Stability against breakup of a biexciton with hole mass 3 and electron masses 3 and 1

Four point charges move in continuous three-dimensional space, with H = Σ pᵢ²/2mᵢ + Σᵢ<ⱼ qᵢqⱼ/rᵢⱼ and ħ = 1. Particles 1 to 4 have charges +1, +1, −1, −1 and masses 3, 3, 3, 1. E is the bottom of the spectrum, at zero total momentum, with identical particles symmetric in space. Labels such as 13 name groups of particles. Is there a bound state, and by how much?

All bounds are rounded outwards (lower ones down, upper ones up), with T and the required −V rounded up. Percentages come from the printed numbers and, except the first trial function's, are rounded down.

By the HVZ theorem the continuum starts at the lowest breakup into two fragments. A trial energy proves binding only against lower bounds on those. A fragment with no attraction counts as 0, and a pair with attraction −g/r and ν = 1/mᵢ + 1/mⱼ has −g²/(2ν). Triples are bounded below by a verified local energy (Barta) or by their pairs. Upper bounds come from Gaussians or from their own breakups. Rounded outwards:
13, 23: g = 1, ν = 2/3, energy −0.75
14, 24: g = 1, ν = 4/3, energy −0.375
123: [−0.79134, −0.78601], at least 4.8% below its pair 13
124: [−0.40201, −0.40026], at least 6.7% below its pair 14
134, 234: [−0.75130, −0.75000], not shown to be below its pair 13

The breakups, up to symmetry, are:
fragments | their charges | energy
13 + 24 | 0, 0 | −1.125
123 + 4 | +1, −1 | [−0.79134, −0.78601]
134 + 2 | −1, +1 | [−0.75130, −0.75000]
124 + 3 | +1, −1 | [−0.40201, −0.40026]
12 + 34 | +2, −2 | 0
The lowest is 13 + 24.

A first trial function is exp(−Σ aᵢⱼrᵢⱼ²), with a₁₃ = a₂₃ = 0.28, a₁₄ = a₂₄ = 0.066 and the rest zero. Its kinetic energy is (3/2)Σaν ≈ (3/2)(2 × 0.28 × 2/3 + 2 × 0.066 × 4/3) ≈ 0.824. Each ⟨1/r⟩ is √(8/(πΩ)), where Ω is the pair's resistance in a network of conductances aᵢⱼ: Ω₁₂ = 5.780, Ω₁₃ = Ω₂₃ = 3.231, Ω₁₄ = Ω₂₄ = 9.021, Ω₃₄ = 9.361. The potential energy is 0.6638 − 2 × 0.8878 − 2 × 0.5313 + 0.5216 ≈ −1.653. The total, about −0.829, is 26% short of −1.12500.

Sums of such Gaussians, symmetrized and with every aᵢⱼ locally optimized as a random search adds terms, under a growing cap on their widths, give in ball arithmetic the upper bounds U. Margins are relative, and rounded down.
Gaussians | U | margin below −1.12500 | seconds
1 | −0.962 | −14.5% | 0.03
3 | −1.098 | −2.40% | 0.09
8 | −1.144 | 1.68% | 0.3
20 | −1.16149 | 3.24% | 0.8
60 | −1.16507 | 3.56% | 2.9
200 | −1.16537 | 3.58% | 12

U first passes −1.12500 with eight Gaussians. The system is bound, by at least 0.0403. A separate splitting of H into triples gives E ≥ −1.3086, so the binding energy is at most 0.184.

In the last trial state (⟨1/r⟩ is rounded so as to raise the energy, and ⟨r⟩ is uncertified):
pairs | qᵢqⱼ | ⟨1/r⟩ | ⟨r⟩ | ⟨r⟩ of the pair alone
12 | +1 | 0.53071 | 2.49 | –
13, 23 | −1 | 1.0517 | 1.69 | 1.00
14, 24 | −1 | 0.60996 | 2.46 | 2.00
34 | +1 | 0.46204 | 2.88 | –
Its potential energy is thus V ≤ −2.3305, and its kinetic energy is found to be T ≤ 0.74325/m₁ + 0.74325/m₂ + 1.1551/m₃ + 0.28485/m₄. For other masses the same state, best dilated, gives E ≤ −V²/(4T). That proves binding if it's below each breakup whose fragments don't have opposite charges, since a 1/r tail binds any that do. For example:
change | T | E ≤ | those breakups ≥ | verdict
m₁ × 0.8 | 1.2274 | −1.1062 | −1.1030 (14 + 23) | bound
m₁ × 1.25 | 1.1159 | −1.2167 | −1.2084 (13 + 24) | bound
m₃ × 0.8 | 1.2617 | −1.0761 | −1.0417 (13 + 24) | bound
m₃ × 1.25 | 1.0884 | −1.2475 | −1.2084 (13 + 24) | bound
m₄ × 0.8 | 1.2366 | −1.0980 | −1.0658 (13 + 24) | bound
m₄ × 1.25 | 1.1085 | −1.2249 | −1.1912 (13 + 24) | bound
m₁ and m₂ × 0.8 | 1.2893 | −1.0531 | −1.0197 (13 + 24) | bound
m₁ and m₂ × 1.25 | 1.0663 | −1.2733 | −1.2281 (13 + 24) | bound
At the original masses it's enough that −V ≥ 2.2901 > √(4 × 1.1654 × 1.12500). The repulsions add up to at most 0.9928 and can only raise thresholds, so they could all be 4.0% stronger.

Suppose that only one level of the trial state's symmetry lay below ρ = −1.12500, which isn't proved. With the state's variance of 0.0266 and ρ − U ≥ 0.0403, Temple's inequality would give E ≥ −1.1653717 − 0.0266/0.0403 ≥ −1.826, no better than −1.3086. A further calculation, which weights the residual by the inverse kinetic energy (Lehmann and Goerisch), would give −1.166056. Without the hypothesis, this shows only that some level lies between that value and ρ.